Which solvable potential comes closest to a charge with two screening lengths?

In the continuum in three dimensions, H = −½∇² + V(r) in atomic units, with V(r) = −(30e^(−r) + 2e^(−4r))/r. With n radial nodes, bound the levels (n = 0, ℓ = 3), (n = 1, ℓ = 2), (n = 2, ℓ = 1) and (n = 3, ℓ = 0) by pointwise comparison with solvable potentials. Errors, in brackets, are relative to the binding energy.

Bounds are rounded outwards (lower ones down, upper ones up). Errors and the gap come from the printed numbers.

Let U be V plus the centrifugal term. If U − W ≥ c everywhere, min–max puts each level above c plus W's level, and U − W ≤ c puts it below. Each c is proved in interval arithmetic, for rounded parameters. Only some of the forms tried are listed. On each side the last is the best, leaving aside any that barely improves on a simpler one. Errors are measured from the middle of the node count's interval.

For n = 0, ℓ = 3, U = −(30e^(−r) + 2e^(−4r))/r + 6/r², and a validated node count gives −6.2707 < E < −6.2706.
- The Eckart form, W = ½[s(s − 1)α²/sinh²(αr) − bα coth(αr)], has the level ½[−b²/(2n + 2s)² − α²(n + s)²] if b > 2α(n + s)². With α = 1, s = 3.9 and b = 57.8: W = 5.655/sinh²(r) − 28.9 coth(r) and U − W ≥ 28.7589, tightest at r ≈ 0.37. Adding ½[−(57.8/7.8)² − 3.9²] ≈ −35.0610 gives E ≥ −6.303 (0.52%).
- The Coulomb form, W = ½[s(s − 1)/r² − b/r], has the level ½[−b²/(2n + 2s)²]. With s = 4 and b = 54.1: W = 6/r² − 27.05/r and U − W ≤ 17.342, tightest at r ≈ 0.59. Adding ½[−(54.1/8)²] ≈ −22.866 gives E ≤ −5.52 (12%).
- Eckart, with α = 1, s = 4 and b = 60.7: W = 6/sinh²(r) − 30.35 coth(r) and U − W ≤ 30.651, tightest at r ≈ 0.53. Adding ½[−(60.7/8)² − 4²] ≈ −36.785 gives E ≤ −6.13 (2.2%).
- From above, the search found no gain from moving s away from 4 in the Coulomb form.
The gap is 2.8%. This is how far the two best curves lie from U:
r | 0.28 | 0.44 | 0.65 | 0.93 | 1.3
probability inside r | 2% | 15% | 50% | 85% | 98%
Eckart, below | 0.088 | 0.010 | 0.024 | 0.016 | 0.071
Eckart, above | 0.779 | 0.048 | 0.042 | 0.193 | 0.258

For n = 1, ℓ = 2, U = −(30e^(−r) + 2e^(−4r))/r + 3/r², and a validated node count gives −7.3958 < E < −7.3957.
- Eckart, with α = 1, s = 2.93 and b = 59.7: W = 2.82745/sinh²(r) − 29.85 coth(r) and U − W ≥ 29.0737, tightest at r ≈ 0.99. Adding ½[−(59.7/7.86)² − 3.93²] ≈ −36.5677 gives E ≥ −7.494 (1.3%).
- Coulomb, with s = 3 and b = 54.1: W = 3/r² − 27.05/r and U − W ≤ 17.342, tightest at r ≈ 0.59. Adding ½[−(54.1/8)²] ≈ −22.866 gives E ≤ −5.52 (25%).
- Eckart, with α = 0.96, s = 3 and b = 60.7: W = 2.7648/sinh²(0.96r) − 29.136 coth(0.96r) and U − W ≤ 29.242, tightest at r ≈ 0.48 and 4.8. Adding ½[−(60.7/8)² − 3.84²] ≈ −36.158 gives E ≤ −6.91 (6.6%).

For n = 2, ℓ = 1, U = −(30e^(−r) + 2e^(−4r))/r + 1/r², and a validated node count gives −8.133 < E < −8.132.
- Eckart, with α = 1.1, s = 1.99 and b = 62.9: W = 1.1919105/sinh²(1.1r) − 34.595 coth(1.1r) and U − W ≥ 32.373, tightest at r ≈ 0.061 and 0.79. Adding ½[−(62.9/7.98)² − 4.389²] ≈ −40.696 gives E ≥ −8.33 (2.4%).
- Coulomb, with s = 2 and b = 54: W = 1/r² − 27/r and U − W ≤ 17.258, tightest at r ≈ 0.60. Adding ½[−(54/8)²] ≈ −22.781 gives E ≤ −5.52 (32%).
- Eckart, with α = 0.93, s = 2 and b = 60.5: W = 0.8649/sinh²(0.93r) − 28.1325 coth(0.93r) and U − W ≤ 28.15, tightest at r ≈ 0.48 and 6.5. Adding ½[−(60.5/8)² − 3.72²] ≈ −35.515 gives E ≤ −7.36 (9.5%).

For n = 3, ℓ = 0, U = −(30e^(−r) + 2e^(−4r))/r, and a validated node count gives −8.498 < E < −8.497.
- Eckart, with α = 1.1, s = 0.99 and b = 63.4: W = −0.0059895/sinh²(1.1r) − 34.87 coth(1.1r) and U − W ≥ 32.415, tightest at r ≈ 0.81. Adding ½[−(63.4/7.98)² − 4.389²] ≈ −41.192 gives E ≥ −8.78 (3.3%).
- Coulomb, with s = 1 and b = 54.2: W = −27.1/r and U − W ≤ 17.427, tightest at r ≈ 0.59. Adding ½[−(54.2/8)²] ≈ −22.950 gives E ≤ −5.52 (35%).
- Eckart, with α = 0.92, s = 1 and b = 60.6: W = −27.876 coth(0.92r) and U − W ≤ 27.895, tightest at r ≈ 0.46 and ∞. Adding ½[−(60.6/8)² − 3.68²] ≈ −35.462 gives E ≤ −7.56 (11%).

By these comparisons, the step from (n = 3, ℓ = 0) up to (n = 2, ℓ = 1) is between −0.8 and 1.5, which leaves their order open.